The 3dπ level of NBe¹⁰⁺ at R = 1 bohr

An electron in ℝ³ has H = −½Δ − 7/r_A − 4/r_B in atomic units, with A and B fixed 1 apart. In ξ = r_A+r_B and η = r_B−r_A, 3dπ has axial angular momentum m = 1, no node in ξ and one node in η. We enclose the 3dπ eigenvalue E.

Bounds are rounded outwards (lower ones down, upper ones up). Gaps and percentages come from the printed numbers, unless stated otherwise.

At R = 0 the level is the 3d state of charge 11, at −121/18. 2pπ and 3dπ never cross, so at large R they end at −49/8 (n = 2 on A) and −49/18 (n = 3 on A), 3dπ with parabolic numbers n₁ = 0, n₂ = 1.

With E = −2p², 2r_Ar_B(H−E) splits into
X = −∂(ξ²−1)∂ + 1/(ξ²−1) + p²(ξ²−1) − 11ξ on ξ > 1 and Y = −∂(1−η²)∂ + 1/(1−η²) + p²(1−η²) − 3η on |η| < 1.
Let α be X's lowest eigenvalue, and β Y's second. Both grow with p, and they cancel at the p of 3dπ. So any p and λ with α ≥ λ ≥ −β prove E ≥ −2p², and the reverse inequalities prove the reverse.

For a lower bound take p = 1.845 and λ = −8.1, and put ν = 11/2p = 1100/369 and x = 3.69(ξ−1). Expand in Laguerre functions, f = √x e^(−x/2) Σ cₖLₖ⁽¹⁾(x), whose squared norms go as the binomials C(k+1,1). X is the diagonal 7.38(k+1) − ν(ν−1) − 11, plus D†D with D = x d/dx + x/2 − 731/369, minus 1.845/(x+7.38). D†D is a sum of squares that link neighbouring k. The last term is −1/4 plus more squares, since f²x/(x+7.38) is the minimum of (f−d)² + xd²/7.38 over a second series d with coefficients dₖ. Dropping the squares that reach k ≥ 2 can only lower X + 8.1. It leaves a diagonal tail ≥ 13.0 and this form, exact in the proof and rounded here:
−1.676c₀² + 11.41c₁² + (1.481c₀ + 2c₁)² + 0.25(c₀ − d₀)² + 0.5(c₁ − d₁)² + 0.06775(d₀ − d₁)².
Gaussian elimination, here and below on the exact form, gives the pivots 0.318 (d₀), 0.571 (c₀), 0.548 (d₁), 0.459 (c₁). Each negative one counts an eigenvalue under λ, and with no negative pivot, α ≥ −8.1.

On series Σ (2l+1)uₗPₗ⁽¹⁾(η) of associated Legendre functions, Y − 8.1 has the form Σ C(l+1,2)[(2l+1)(l²+l−11.1)uₗ² + 3(l+2)(uₗ−uₗ₊₁)² + 3.404025(l+2)(l+3)(uₗ−uₗ₊₂)²/(2l+3)]. Dropping the squares that reach l ≥ 6 leaves a tail ≥ 30.9 and this symmetric 5×5 band matrix:
l | diagonal | to l+1 | to l+2 | pivot
1 | −10.13 | −9 | −8.170 | −10.1
2 | −2.323 | −36 | −29.18 | 5.67
3 | 240.1 | −90 | −68.08 | 101
4 | 1100 | −180 | – | 390
5 | 3367 | – | – | 3024
With one negative pivot, β ≥ 8.1 and E ≥ −2(1.845)² ≥ −6.81.

For an upper bound keep every square, but set the coefficients with k ≥ 2 or l ≥ 6 to zero, which can only raise α and β. At p = 1.83, λ = −8.15 and ν = 550/183, X + 8.15 gives
−1.807c₀² + 11.03c₁² + (1.505c₀ + 2c₁)² + 2(0.5055c₁)² + 0.25(c₀ − d₀)² + 0.5(c₁ − d₁)² + 0.06831(d₀ − d₁)² + 0.2049d₁²,
which is about −0.99 at (d₀, c₀, d₁, c₁) = (3, 5, 0, −1), so α < −8.15. Y − 8.15 gives Σ C(l+1,2)[(2l+1)(l²+l−11.15)uₗ² + 3(l+2)(uₗ−uₗ₊₁)² + 3.3489(l+2)(l+3)(uₗ−uₗ₊₂)²/(2l+3)]:
l | diagonal | to l+1 | to l+2 | pivot
1 | −10.41 | −9 | −8.037 | −10.4
2 | −3.545 | −36 | −28.70 | 4.23
3 | 236.7 | −90 | −66.98 | 43.6
4 | 1223 | −180 | – | −862
5 | 3889 | – | – | 4233
With 2 negative pivots, β < 8.15 and E < −6.69.

Keeping N Laguerre and L Legendre terms, and tuning p, gives these bounds on E. The spreads are the distances between the two bounds on α, and on β, at the true p.
N | L | α spread | β spread | lower | upper | gap/(−E) | time
0 | 0 | – | – | −13.9 | none | – | 7 ms
2 | 3 | 0.02 | 2 | −7.92 | −6.70 | 18% | 7 ms
2 | 5 | 0.02 | 0.009 | −6.771 | −6.753 | 0.27% | 7 ms
3 | 7 | 7×10⁻⁵ | 7×10⁻⁶ | −6.756549 | −6.756498 | 0.00075% | 9 ms
4 | 7 | 2×10⁻⁶ | 7×10⁻⁶ | −6.7565184 | −6.7565129 | 8.1×10⁻⁵% | 7 ms
5 | 9 | 8×10⁻⁸ | 1×10⁻⁹ | −6.756513384 | −6.756513330 | 8.0×10⁻⁷% | 9 ms
The first row, with no squares, solves 4p + 5.5/p − 30.25/p² = 8.25. With long cuts but one whole group of squares omitted, the bound is −9.38 without 3(1−η) (39% too low), −8.79 without p²(1−η²) (30% too low), −7.70 without D†D (14% too low) and −6.800 without the differences of the dₖ (0.64% too low).

Uncertified, the eigenfunctions of X and Y for 3dπ have ⟨ξ⟩ = 1.776, ⟨ξ²⟩ = 3.416, ⟨η⟩ = −0.129 and ⟨η²⟩ = 0.394. So ⟨1/r_A⟩ = 2(1.776 − 0.129)/(3.416 − 0.394) = 1.09, ⟨1/r_B⟩ = 2(1.776 + 0.129)/(3.416 − 0.394) = 1.26. Their unrounded values give ⟨−½Δ⟩ = 5.91 and, by the virial theorem, dE/dR = 0.84.

Going through the united atom's n = 3 shell, cuts that reach a gap of 0.01% before rounding give:
level | ξ, η nodes | p | N | L | E
3sσ | 2, 0 | 1.5 | 5 | 6 | [−4.5573, −4.5571]
3pσ | 1, 1 | 1.8 | 3 | 6 | [−6.3416, −6.3410]
3pπ | 1, 0 | 1.6 | 3 | 5 | [−5.0397, −5.0394]
3dσ | 0, 2 | 2.2 | 3 | 7 | [−9.4076, −9.4068]
3dπ | 0, 1 | 1.8 | 3 | 6 | [−6.7567, −6.7564]
3dδ | 0, 0 | 1.7 | 3 | 5 | [−5.5648, −5.5646]
This proves 3dσ < 3dπ < 3pσ < 3dδ < 3pπ < 3sσ.